Density-matrix bounds for the nitronium ion (NO₂⁺) as O1–N–O2 bends, (8e, 6o)

The model geometry is linear, with these bond lengths in Å: each N–O 1.11. From there the angle O1–N–O2 is set to θ = 90°, 105°, 120°, 135°, 150°, 165° and 180°. At each point H is the Coulomb Hamiltonian of 8 electrons in the 6 natural orbitals of a ¹A₁ CASSCF/STO-3G solution, with 7 inner orbitals (4 a₁, 3 b₂) kept full. This finite model is defined by its integrals in double precision, and its lower bounds say nothing about the continuum.

Orbitals at 165° (C2v labels; main atomic weights):
1 (b₁): π(N–O); N 2p 56%, O 2p 44%
2 (a₁): in-plane π(N–O); N 2p 54%, O 2p 43%
3 (a₂): nonbonding π; O 2p 100%
4 (b₂): nonbonding; O 2p 99%
5 (a₁): in-plane π*(N–O); O 2p 57%, N 2p 42%
6 (b₁): π*(N–O); O 2p 56%, N 2p 44%

E(θ) is H's lowest singlet eigenvalue, in millihartree (mEh) from −200.914 hartree. The correlation energy will mean its depth below the restricted Hartree–Fock solution of H that is reached from Φ, the closed-shell determinant of these orbitals with most weight in that state. How do the lower bounds hold up along this path, and do MP2 or coupled cluster fall below them?

Energy bounds are rounded outwards (lower ones down, upper ones up), and MP2, CCSD and CCSD(T) energies towards E. The bounds' gaps, and the percentages that follow, come from the printed numbers.

⟨H⟩ is linear in the one- and two-electron density matrices (the moments), so its minimum under conditions that every state obeys is a lower bound, here certified in interval arithmetic. The minimizing moments are called the optimum. With annihilators a, occupations n = a†a and their total N, ⟨B†B⟩ ≥ 0 for any linear combination B of monomials aa (D), a†a† (Q) or a†a (G). For aaa (T1) or a†aa (T2), the three-electron terms cancel in ⟨B†B + BB†⟩ ≥ 0. The moments are spin-invariant, and obey the sum rules ⟨X(N − 8)⟩ = ⟨XS_z⟩ = 0 for X = 1 or a†a.

Full CI gives the trial state Ψ (¹A₁), which is numerically exact, so the gaps below are the lower bounds' own slack.
θ | natural occupations | weight of Φ | correlation energy | E ≤
90° | 1.99 1.98 1.93 1.77 0.24 0.09 | 0.84 | 171 | 85.75
105° | 1.97 1.95 1.90 1.54 0.50 0.14 | 0.70 | 228 | 47.53
120° | 1.97 1.95 1.89 1.82 0.22 0.15 | 0.83 | 194 | −62.75
135° | 1.97 1.96 1.89 1.86 0.17 0.14 | 0.85 | 184 | −126.18
150° | 1.97 1.97 1.89 1.88 0.15 0.14 | 0.86 | 178 | −159.87
165° | 1.97 1.97 1.89 1.89 0.14 0.14 | 0.87 | 174 | −175.74
180° | 1.97 1.97 1.89 1.89 0.14 0.14 | 0.87 | 172 | −180.29

Lower bounds, with each gap as a share of the correlation energy:
θ | DQ | DQG | DQG+T1 | DQG+T1+T2
90° | −343 (251%) | 67.65 (11%) | 72.35 (7.8%) | 82.69 (1.8%)
105° | −365 (181%) | 23.5 (11%) | 25.6 (9.6%) | 42.39 (2.3%)
120° | −456 (203%) | −81.04 (9.4%) | −78.92 (8.3%) | −66.62 (2.0%)
135° | −519 (213%) | −142.01 (8.6%) | −140.17 (7.6%) | −129.34 (1.7%)
150° | −553 (221%) | −173.94 (7.9%) | −172.38 (7.0%) | −162.53 (1.5%)
165° | −570 (227%) | −188.46 (7.3%) | −187.11 (6.5%) | −178.07 (1.3%)
180° | −576 (230%) | −192.42 (7.1%) | −191.16 (6.3%) | −182.49 (1.3%)
mean seconds | 0.02 | 0.04 | 0.06 | 0.2

Next is the DQG optimum, uncertified. An eigenvalue is the least value of a condition's mean square over B with coefficients of norm 1 (– if above −10⁻⁵).
θ | DQG gap | largest difference from Ψ's occupations | T1 eigenvalue | T2 eigenvalue | gap closed by T1
90° | 18.10 | 0.061 | −0.015 | −0.028 | 26%
105° | 24.03 | 0.072 | −0.014 | −0.028 | 8.7%
120° | 18.29 | 0.038 | −0.011 | −0.019 | 12%
135° | 15.83 | 0.031 | −0.0092 | −0.016 | 12%
150° | 14.07 | 0.026 | −0.0078 | −0.014 | 11%
165° | 12.72 | 0.023 | −0.0068 | −0.012 | 11%
180° | 12.13 | 0.022 | −0.0063 | −0.011 | 10%

At 90°, Ψ has the leading weights |222200⟩ 0.841, |222020⟩ 0.088, |221111⟩ 0.037 (digits are occupations of that point's natural orbitals, in order). The DQG optimum violates T2, for example on orbitals 4, 5 [nonbonding] and 6 [π*(N–O)]. Take B₁ = a†₆↑a₅↑a₄↑ and B₂ = a†₆↓a₅↑a₄↓ (braces are anticommutators).
rounded mean of | Ψ | DQG
{B₁†, B₁} = n₄↑n₅↑(1−n₆↑) + (1−n₄↑)(1−n₅↑)n₆↑ = n₆↑ + n₄↑n₅↑ − n₄↑n₆↑ − n₅↑n₆↑ | 0.012 | 0.006
{B₂†, B₂} = n₄↓n₅↑(1−n₆↓) + (1−n₄↓)(1−n₅↑)n₆↓ | 0.015 | −0.001
{B₁†, B₂} = −[n₅↑ + (1−n₅↑)]a†₄↑a†₆↓a₆↑a₄↓ = −a†₄↑a†₆↓a₆↑a₄↓ | −0.006 | −0.011
The last column's −0.001 for B₂ is already impossible, and the cross term makes it worse. For B = B₁ + B₂, ⟨B†B + BB†⟩ = 0.006 − 0.001 − 2×0.011 = −0.017, against 0.015 in Ψ. Alone, this 2×2 block, the better of two tried, gives E ≥ 67.94, closing 1.6% of the gap.

At 105°, where the DQG gap is largest in mEh, Ψ has the leading weights |222200⟩ 0.697, |222020⟩ 0.189, |221111⟩ 0.038. The DQG optimum violates T2, for example on orbitals 1 [π(N–O)], 3 [nonbonding π], 4 [nonbonding], 5 [in-plane π*(N–O)] and 6 [π*(N–O)]. Take B₁ = a†₅↓a₃↑a₁↑ and B₂ = a†₄↓a₆↑a₁↑.
rounded mean of | Ψ | DQG
{B₁†, B₁} = n₁↑n₃↑(1−n₅↓) + (1−n₁↑)(1−n₃↑)n₅↓ = n₅↓ + n₁↑n₃↑ − n₁↑n₅↓ − n₃↑n₅↓ | 0.716 | 0.657
{B₂†, B₂} = n₁↑(1−n₄↓)n₆↑ + (1−n₁↑)n₄↓(1−n₆↑) | 0.022 | 0.010
{B₁†, B₂} = [n₁↑ + (1−n₁↑)]a†₃↑a†₄↓a₆↑a₅↓ = a†₃↑a†₄↓a₆↑a₅↓ | 0.098 | 0.104
In the last column the cross term's size exceeds the Cauchy–Schwarz limit √(0.657×0.010) = 0.081. For B = B₁ − 5B₂, ⟨B†B + BB†⟩ = 0.657 + 25×0.010 − 10×0.104 = −0.133, against 0.286 in Ψ. Alone, this 2×2 block gains next to nothing.

That optimum also violates T1, for example on orbitals 1 [π(N–O)], 2 [in-plane π(N–O)], 3 [nonbonding π] and 6 [π*(N–O)]. Take B₁ = a₂↓a₂↑a₁↑, B₂ = a₃↓a₃↑a₁↑ and B₃ = a₆↓a₆↑a₁↑.
rounded mean of | Ψ | DQG
{B₁†, B₁} = n₁↑n₂↑n₂↓ + (1−n₁↑)(1−n₂↑)(1−n₂↓) = 1 − n₁↑ − n₂↑ − n₂↓ + n₁↑n₂↑ + n₁↑n₂↓ + n₂↑n₂↓ | 0.9515 | 0.9381
{B₂†, B₂} = n₁↑n₃↑n₃↓ + (1−n₁↑)(1−n₃↑)(1−n₃↓) | 0.9037 | 0.8519
{B₃†, B₃} = n₁↑n₆↑n₆↓ + (1−n₁↑)(1−n₆↑)(1−n₆↓) | 0.0261 | 0.0377
{B₁†, B₂} = [n₁↑ + (1−n₁↑)]a†₂↑a†₂↓a₃↓a₃↑ = a†₂↑a†₂↓a₃↓a₃↑ | 0.0056 | 0.0105
{B₁†, B₃} = [n₁↑ + (1−n₁↑)]a†₂↑a†₂↓a₆↓a₆↑ = a†₂↑a†₂↓a₆↓a₆↑ | −0.0299 | −0.0446
{B₂†, B₃} = [n₁↑ + (1−n₁↑)]a†₃↑a†₃↓a₆↓a₆↑ = a†₃↑a†₃↓a₆↓a₆↑ | −0.1393 | −0.1798
For B = B₁ + 3B₂ + 14B₃, the last column gives ⟨B†B + BB†⟩ = 0.9381 + 9×0.8519 + 196×0.0377 + 6×0.0105 − 28×0.0446 − 84×0.1798 = −0.2946, against 1.6956 in Ψ. Alone, this 3×3 block gains next to nothing.

At 165°, Ψ has the leading weights |222200⟩ 0.869, |221111⟩ 0.045, |222020⟩ 0.025. The DQG optimum violates T2, for example on orbitals 3 [nonbonding π], 4 [nonbonding], 5 [in-plane π*(N–O)] and 6 [π*(N–O)]. Take B₁ = a†₄↓a₅↑a₃↑ and B₂ = a†₅↓a₆↑a₅↑.
rounded mean of | Ψ | DQG
{B₁†, B₁} = n₃↑(1−n₄↓)n₅↑ + (1−n₃↑)n₄↓(1−n₅↑) = n₄↓ − n₃↑n₄↓ + n₃↑n₅↑ − n₄↓n₅↑ | 0.0528 | 0.0709
{B₂†, B₂} = n₅↑(1−n₅↓)n₆↑ + (1−n₅↑)n₅↓(1−n₆↑) | 0.0235 | 0.0131
{B₁†, B₂} = −[n₅↑ + (1−n₅↑)]a†₃↑a†₅↓a₆↑a₄↓ = −a†₃↑a†₅↓a₆↑a₄↓ | −0.0304 | −0.0330
In the last column the cross term's size exceeds the Cauchy–Schwarz limit √(0.0709×0.0131) = 0.0305. For B = B₁ + 2B₂, ⟨B†B + BB†⟩ = 0.0709 + 4×0.0131 − 4×0.0330 = −0.0087, against 0.0252 in Ψ. Alone, this 2×2 block gives E ≥ −188.37, closing 0.7% of the gap.

That optimum also violates T1, for example on orbitals 2 [in-plane π(N–O)], 4 [nonbonding] and 5 [in-plane π*(N–O)]. Take B₁ = a₄↑a₂↓a₂↑, B₂ = a₅↑a₄↓a₂↑ and B₃ = a₅↓a₅↑a₄↑.
rounded mean of | Ψ | DQG
{B₁†, B₁} = n₂↑n₂↓n₄↑ + (1−n₂↑)(1−n₂↓)(1−n₄↑) = 1 − n₂↑ − n₂↓ − n₄↑ + n₂↑n₂↓ + n₂↑n₄↑ + n₂↓n₄↑ | 0.9234 | 0.9173
{B₂†, B₂} = n₂↑n₄↓n₅↑ + (1−n₂↑)(1−n₄↓)(1−n₅↑) | 0.0269 | 0.0273
{B₃†, B₃} = n₄↑n₅↑n₅↓ + (1−n₄↑)(1−n₅↑)(1−n₅↓) | 0.0096 | 0.0120
{B₁†, B₂} = [n₂↑ + (1−n₂↑)]a†₂↓a†₄↑a₅↑a₄↓ = a†₂↓a†₄↑a₅↑a₄↓ | −0.0076 | −0.0098
{B₁†, B₃} = [n₄↑ + (1−n₄↑)]a†₂↑a†₂↓a₅↓a₅↑ = a†₂↑a†₂↓a₅↓a₅↑ | −0.0748 | −0.0972
{B₂†, B₃} = −[n₅↑ + (1−n₅↑)]a†₂↑a†₄↓a₅↓a₄↑ = −a†₂↑a†₄↓a₅↓a₄↑ | 0.0076 | 0.0098
For B = B₁ − 3B₂ + 9B₃, the last column gives ⟨B†B + BB†⟩ = 0.9173 + 9×0.0273 + 81×0.0120 + 6×0.0098 − 18×0.0972 − 54×0.0098 = −0.0850, against 0.2319 in Ψ. Alone, this 3×3 block gains next to nothing.

MP2, CCSD (iterated from the CISD amplitudes) and CCSD(T) are floating-point values for the same H, on the restricted Hartree–Fock solution that Φ relaxes to. A ? means that the printed bounds do not decide. Unmarked values lie above E.
θ | HOMO–LUMO gap (hartree) | MP2 | CCSD | CCSD(T)
90° | 0.56 | 116.5 | 91.9 | 87.20
105° | 0.37 | 92.2 | 81.2 | 46.65 ?
120° | 0.50 | −40.9 | −35.4 | −59.5
135° | 0.55 | −110.2 | −101.5 | −123.6
150° | 0.60 | −146.6 | −136.5 | −157.6
165° | 0.63 | −163.7 | −153.1 | −173.7
180° | 0.65 | −168.6 | −158.0 | −178.30
None of the values shown falls below a lower bound.

One point's lower bound and another's upper bound enclose E(90°) − E(180°), which the trial energies put at 266.04.
conditions | at least | at most | width over that
DQG | 67.65 − (−180.29) = 247.94 | 85.75 − (−192.42) = 278.17 | 11%
DQG+T1 | 72.35 − (−180.29) = 252.64 | 85.75 − (−191.16) = 276.91 | 9.1%
DQG+T1+T2 | 82.69 − (−180.29) = 262.98 | 85.75 − (−182.49) = 268.24 | 2.0%
DQG+T1+T2 proves that 180° is the lowest of these points in this orbital space, whereas DQG+T1 cannot rule out 165°.